Quantum Max Cut on an elongated triangular pyramid, with weights

On 7 qubits, hᵢⱼ = (1 − SWAPᵢⱼ)/2 projects on a singlet. Bound the top eigenvalue λ of Σ w hᵢⱼ over the 12 edges:
w = 3 on 1–4, 1–7, 2–5, 2–7, 4–5, 4–6, 5–6
w = 2 on 1–3, 2–3, 3–7
w = 1 on 1–2, 3–6

Bounds are rounded outwards (lower ones down, upper ones up). Percentages come from the printed bounds, and the share of λ that the matching achieves is rounded down.

Any state's score bounds λ from below. A maximum cut, {1,2,6} | {3,4,5,7}, misses 1–2, 3–7, 4–5, and scores 23/2 as a product state. Singlets on the matching 1–7, 2–5, 4–6 leave 1/4 on the other edges, and score 9 + 20/4 = 14.

From above, a star of d edges has Σh ≤ (d+1)/2, so the positive parts of 2⟨h⟩ − 1 form a fractional matching. Its dual, yᵢ + yⱼ ≥ w with y = 3/2 on {1,2,4,5,6,7} and 1/2 on {3}, gives λ ≤ (29 + 9.5)/2 = 19.25.

Squares of Hermitian operators are nonnegative, and expand by h² = h and {hᵢⱼ, hᵢₖ} = (hᵢⱼ + hᵢₖ − hⱼₖ)/2. Images are under (1 2)(4 5).
  (6 − 2h₁₃ − 4h₁₄ − 3h₁₇)² = 36 − 13h₁₃ − 22h₁₄ − 18h₁₇ − 4h₃₄ − 3h₃₇ − 6h₄₇, weight 3, 2 images
  (7 − h₁₂ − 2h₁₃ − 4(h₁₄ + h₁₇))² = 49 − 8(h₁₂ + h₄₇) − 15h₁₃ − 26(h₁₄ + h₁₇) − h₂₃ − 2(h₂₄ + h₂₇) − 4(h₃₄ + h₃₇), weight 3, 2 images
  (5 − 2(h₁₃ + h₂₃ + h₃₆) − 3h₃₇)² = 25 − 9(h₁₃ + h₂₃ + h₃₆) − 12h₃₇ − 2(h₁₂ + h₁₆ + h₂₆) − 3(h₁₇ + h₂₇ + h₆₇), weight 3
  (7 − 5h₁₄ − 3(h₄₅ + h₄₆))² = 49 − 30h₁₄ − 21(h₄₅ + h₄₆) − 7.5(h₁₅ + h₁₆) − 4.5h₅₆, weight 2, 2 images
  (2 − (h₃₆ + h₄₆ + h₅₆))² = 4 − 2(h₃₆ + h₄₆ + h₅₆) − 0.5(h₃₄ + h₃₅ + h₄₅), weight 21
  (5 − 3(h₁₇ + h₂₇ + h₃₇))² = 25 − 12(h₁₇ + h₂₇ + h₃₇) − 4.5(h₁₂ + h₁₃ + h₂₃), weight 5
  (3 − 2(h₄₅ + h₄₆ + h₅₆))² = 9 − 6(h₄₅ + h₄₆ + h₅₆), weight 19
The weighted sum is ≥ 0, with constant 2×3×36 + 2×3×49 + 3×25 + 2×2×49 + 21×4 + 5×25 + 19×9 = 1161. Dropping non-edges, each coefficient of −h should reach 69w:
  1–2: 2×3×8 + 3×2 + 5×4.5 = 76.5
  1–3, 2–3: 3×13 + 3×15 + 3×1 + 3×9 + 5×4.5 = 136.5, short by 1.5 each
  1–4, 2–5: 3×22 + 3×26 + 2×30 = 204, short by 3 each
  1–7, 2–7: 3×18 + 3×26 + 3×2 + 3×3 + 5×12 = 207
  3–6: 3×9 + 21×2 = 69
  3–7: 2×3×3 + 2×3×4 + 3×12 + 5×12 = 138
  4–5: 2×2×21 + 21×0.5 + 19×6 = 208.5
  4–6, 5–6: 2×21 + 2×4.5 + 21×2 + 19×6 = 207
Since h ≤ 1, λ ≤ (1161 + 9)/69 < 16.9566.

Diagonalization certifies 15.48644 ≤ λ ≤ 15.48645. Measured from the lower end, the stars are 24% off and these squares 9.5%. At level k of a hierarchy, a semidefinite program finds the best sum of squares of degree-k polynomials in Paulis or swaps:
  Pauli level 1 (13 moments): λ ≤ 20.2586, 31% off
  swap level 1 (70 moments): λ ≤ 15.8484, 2.3% off
  Pauli level 2 (70 moments): λ ≤ 15.5935, 0.69% off
  swap level 2 (127 moments, 0.9 s): λ ≤ 15.48645, <0.001% off

Uncertified ⟨h⟩ at swap level 1 (in brackets, the top eigenstate), for one edge of each symmetry class: 0.16 (0.10) on 1–2, 0.48 (0.57) on 1–3, 0.76 (0.72) on 1–4, 0.60 (0.65) on 1–7, 0.64 (0.58) on 3–6, 0.28 (0.01) on 3–7, 0.29 (0.10) on 4–5, 0.59 (0.66) on 4–6. The relaxation puts 7.661 on the 21 pairs within {1…7}, where a total spin ≥ 1/2 allows (7 − 1)(7 + 3)/8 = 7.5. That constraint alone gives 15.7194, closing 36% of the gap.

Total spin 7/2 scores 0. For each lower total spin S, the top eigenvalue, and its bound from swap level 1 with ⟨hS²⟩ = S(S+1)⟨h⟩ imposed:
  S = 5/2, irrep [6,1], dimension 7 − 1 = 6: x/2 ≈ 7.081, where x² − 22x + 111 = 0; bound 7.200
  S = 3/2, irrep [5,2], dimension 21 − 7 = 14: 12.769; bound 12.882
  S = 1/2, irrep [4,3], dimension 35 − 21 = 14: 15.486; bound 15.711
Only S = 1/2 has a bound reaching λ.

By the printed squares alone, the matching achieves 14/16.9566 ≥ 82.5% of λ.